Consistent marginals for the spin-1 XXZ bond-alternating chain

Each cell n ∈ ℤ has spins aₙ and bₙ of length 1 (ħ = 1), and

H = Σₙ [aˣₙbˣₙ + aʸₙbʸₙ + 0.25 aᶻₙbᶻₙ + 2 (bˣₙaˣₙ₊₁ + bʸₙaʸₙ₊₁) + 0.5 bᶻₙaᶻₙ₊₁].

Bound the ground-state energy per cell, e, by requiring a cluster's density matrix to look translation invariant.

Gaps and percentages come from the printed, rounded numbers.

On the consecutive sites a₁, b₁, a₂, sharing each term equally among its copies gives

K = aˣ₁bˣ₁ + aʸ₁bʸ₁ + (1/4) aᶻ₁bᶻ₁ + 2 (bˣ₁aˣ₂ + bʸ₁aʸ₂) + (1/2) bᶻ₁aᶻ₂,

whose translates add up to H. The sectors of K begin at −3.9099 for total Sᶻ = 0 (7 states), −3.638 for ±1 (6), −2.093 for ±2 (3) and 0.75 for ±3 (1). The lowest is a root of 8λ⁴ + 6λ³ − 119λ² − 42λ + 144. So e ≥ −3.9099 (bounds are verified and rounded outwards). Averaged over translations, the true state has the same reduced density matrix (marginal) on a₁ and a₂, and minimizing ⟨K⟩ under that condition raises the bound to −3.8666. To see what matters, each row below requires one more operator to have the same mean on all its copies in the cluster. Each was picked for its gain and simplicity, from up to 13 tried at that step.

operator | copies' means in the previous optimal density matrix | e ≥ | part of the full gain so far
(aᶻₙ)² | 0.32, 0.48 | −3.8666 | 100%

The multipliers of these conditions add terms that cancel between translates. Rounded, they give the certificate

K′ = aˣ₁bˣ₁ + aʸ₁bʸ₁ + 0.25 aᶻ₁bᶻ₁ + 2 (bˣ₁aˣ₂ + bʸ₁aʸ₂) + 0.5 bᶻ₁aᶻ₂ − 0.5 (aᶻ₁)² + 0.5 (aᶻ₂)².

On |1, 0, −1⟩, |1, −1, 0⟩, |0, 1, −1⟩, |0, 0, 0⟩, |0, −1, 1⟩, |−1, 1, 0⟩, |−1, 0, 1⟩ the matrix is [[0, 2, 1, 0, 0, 0, 0], [2, −0.75, 0, 1, 0, 0, 0], [1, 0, 0, 2, 0, 0, 0], [0, 1, 2, 0, 2, 1, 0], [0, 0, 0, 2, 0, 0, 1], [0, 0, 0, 1, 0, −0.75, 2], [0, 0, 0, 0, 1, 2, 0]]. The sectors of K′ begin at −3.86654 for total Sᶻ = 0, −3.769 for ±1, −2.278 for ±2 and 0.75 for ±3. The lowest is a root of 4λ⁴ + 3λ³ − 60λ² − 27λ + 72. So e ≥ −3.8666.

On a₁…b₂, equal shares give −3.7804, and equal marginals on a₁b₁ and a₂b₂ give −3.7673.

operator | copies' means in the previous optimal density matrix | e ≥ | part of the full gain so far
(aᶻₙ)² | 0.40, 0.52 | −3.7697 | 82%
aᶻₙbᶻₙ | −0.174, −0.152 | −3.7673 | 100%

Rounded, the multipliers of these conditions give

K″ = 0.5 (aˣ₁bˣ₁ + aʸ₁bʸ₁) + 0.5 (aˣ₂bˣ₂ + aʸ₂bʸ₂) − 0.1 aᶻ₁bᶻ₁ + 0.35 aᶻ₂bᶻ₂ + 2 (bˣ₁aˣ₂ + bʸ₁aʸ₂) + 0.5 bᶻ₁aᶻ₂ − 0.2 (aᶻ₁)² + 0.2 (aᶻ₂)².

The lowest sectors of K″ begin at −3.7674 for total Sᶻ = 0, −3.716 for ±1 and −3.483 for ±2. So e ≥ −3.7674. The last row's −3.7673 uses the multipliers before rounding, in a separate certificate.

Matrix-product states of bond dimension χ give e ≤ −3.504 (χ = 2), −3.572 (χ = 4), −3.580 (χ = 8), −3.581 (χ = 16) and −3.582 (χ = 32). The best product state found has −3.000, so the correlation energy is about 0.582. The table's three lower bounds impose no condition, equal means for the terms of H, and equal marginals. The gap from the third to −3.582 is given relative to the correlation energy.

best cluster tried of each length | states | no condition | terms of H | marginals | gap | time
a₁b₁a₂ | 27 | −3.9099 | −3.9099 | −3.8666 | 49% | 0.4 s
a₁…b₂ | 81 | −3.7804 | −3.7804 | −3.7673 | 32% | 0.08 s
a₁…a₃ | 243 | −3.763 | −3.690 | −3.669 | 15% | 0.2 s
a₁…b₃ | 729 | −3.711 | −3.664 | −3.660 | 13% | 0.8 s

Hence −3.660 ≤ e ≤ −3.582. The lower bound comes from the marginals on a₁…b₃, by a separate certificate that is not printed. On a₁…b₃, operators outside H close 5% of the gap left at −3.664.

uncertified mean | optimum on 3 spins | on 6 | trial state
aˣₙbˣₙ + aʸₙbʸₙ | −1.223 | −0.953 | −0.905
aᶻₙbᶻₙ | −0.263 | −0.135 | −0.119
bˣₙaˣₙ₊₁ + bʸₙaʸₙ₊₁ | −1.223 | −1.253 | −1.243
bᶻₙaᶻₙ₊₁ | −0.263 | −0.334 | −0.325
(aᶻₙ)² | 0.421 | 0.510 | 0.511

The optimum has entropy under 0.01 bits on a₁b₁a₂ but 1.40 on a₁, a drop that no translation-invariant state can have. On a₁…b₃ the drop is 2.3 bits.

With coefficient g on O = bᶻₙaᶻₙ₊₁, equal marginals within a₁…b₃ and freshly optimized trial states with χ ≤ 16 give:

g | e ≥ | e ≤ | product state | gap | ⟨O⟩ at the optimum | in the trial state
0.25 | −3.581 | −3.505 | −3.000 | 15% | −0.303 | −0.291
0.5 | −3.660 | −3.581 | −3.000 | 14% | −0.334 | −0.324
0.75 | −3.748 | −3.667 | −3.000 | 12% | −0.365 | −0.363
1 | −3.843 | −3.763 | −3.000 | 10% | −0.398 | −0.404
1.5 | −4.059 | −3.985 | −3.000 | 7.5% | −0.467 | −0.487